Levels of the one-dimensional well e^(−(x − 2)²) − 0.25e^(−(x + 2)²), from integrals of the potential

On the whole line, H = −d²/dx² − g v(x), with v = e^(−(x − 2)²) − 0.25e^(−(x + 2)²). Write its levels as −κ², with κ₁ > κ₂ > …. Bound κ₁ for g = 0.3, 1, 2.6, 5, 8 and 25, using only integrals of v and its derivatives. Relative errors are in brackets.

Bounds are rounded outwards (lower ones down, upper ones up). Percentages come from the printed numbers.

The Faddeev–Zakharov trace identities say that Σκ = I₁ + m₀, Σκ³ = I₃ − 3m₂, Σκ⁵ = I₅ + 5m₄ and Σκ⁷ = I₇ − 7m₆. The I are the Korteweg–de Vries integrals below, and mₙ = −∫₀^∞ kⁿ ln|t(k)| dk/π, where t is the transmission amplitude. Since |t| ≤ 1, the mₙ are moments of a positive measure, and dropping them gives bounds that alternate in direction.

Here v′ = (4 − 2x)e^(−(x − 2)²) + (1 + x/2)e^(−(2 + x)²) and v″ = 2(7 − 8x + 2x²)e^(−(x − 2)²) − (7 + 8x + 2x²)e^(−(2 + x)²)/2. Over the whole line, and enclosed in interval arithmetic,
∫v ≈ 1.3293404
∫v² ≈ 1.331436
∫v³ ≈ 1.0073238
∫v⁴ ≈ 0.8896830
∫v′² ≈ 1.334800
∫vv′² ≈ 0.6716446
∫v″² ≈ 3.960673

I₁ = (1/4)∫gv ≈ 0.3323351g
I₃ = (3/16)∫g²v² ≈ 0.2496443g²
I₅ = (5/32)∫(g³v³ − g²v′²/2) ≈ 0.1573943g³ − 0.1042812g²
I₇ = (35/256)∫(g⁴v⁴ − 2g³vv′² + g²v″²/5) ≈ 0.1216363g⁴ − 0.1836528g³ + 0.1082997g²

For g ≤ 2.6 there is exactly one level: I₁ > 0 requires one, a wall at x = 2 removes at most one, and a validated node count finds none on either side of it. So κ₁ lies above I₁ and I₅^(1/5) (if I₅ > 0), and below I₃^(1/3) and I₇^(1/7). Cauchy–Schwarz does better: m₂² ≤ m₀m₄ raises the lower bound, and m₄² ≤ m₂m₆ lowers the upper one. Errors are measured from the middle of the node count's interval.
- g = 0.3: the four integrals are about 0.0997005, 0.0224680, −0.00513566 and 0.00577360. So κ₁ is above 0.099 (54%), and below 0.283 (32%) and 0.479 (124%). Cauchy–Schwarz leaves 0.141 (34%) to 0.256 (20%), and node counting gives 0.2140 < κ₁ < 0.2141.
- g = 1: the four integrals are about 0.332335, 0.249644, 0.0531131 and 0.0462832. So κ₁ is above 0.332 (44%) and 0.555 (6.3%), and below 0.630 (6.4%) and 0.645 (8.9%). Cauchy–Schwarz leaves 0.573 (3.2%) to 0.6019 (1.7%), and node counting gives 0.59207 < κ₁ < 0.59208.
- g = 2.6: the four integrals are about 0.864071, 1.68760, 2.06142 and 3.06271. So κ₁ is above 0.86 (26%) and 1.155 (0.92%), and below 1.191 (2.2%) and 1.1734 (0.66%). Cauchy–Schwarz leaves 1.1592 (0.56%) to 1.1677 (0.17%), and node counting gives 1.16573 < κ₁ < 1.16574.

With any number of levels, κ₁³ ≤ I₃, κ₁⁷ ≤ I₇ and κ₁² ≥ I₅/I₃. If κ₁³ has to exceed I₃/2, then κ₁⁵ + (I₃ − κ₁³)^(5/3) ≥ I₅ is stronger.
- g = 5: the four integrals are about 1.66168, 6.24111, 17.0673 and 55.7736. So κ₁ is below 1.842 (3.9%) and 1.7762 (0.23%), and above 1.65 (6.9%) and 1.745 (1.5%). Node counting gives 1.77204 < κ₁ < 1.77205, and numerically κ ≈ 1.772 and 0.6220, whose cubes make up 93% of I₃.
- g = 8: the four integrals are about 2.65868, 15.9772, 73.9119 and 411.123. So κ₁ is below 2.52 (7.0%) and 2.3628 (0.31%), and above 2.15 (8.7%) and 2.303 (2.2%). As I₁ exceeds the best upper bound, there are at least two levels. Node counting gives 2.35561 < κ₁ < 2.35562, and numerically κ ≈ 2.356 and 1.250, whose cubes make up 94% of I₃.
- g = 25: the four integrals are about 8.30838, 156.028, 2394.11 and 44712.3. So κ₁ is below 5.39 (19%) and 4.62 (2.3%), and above 3.91 (13%). As I₁ exceeds the best upper bound, there are at least two levels. Node counting gives 4.514 < κ₁ < 4.515, and numerically κ ≈ 4.514, 3.459, 2.315 and 0.9827, whose cubes make up 94% of I₃.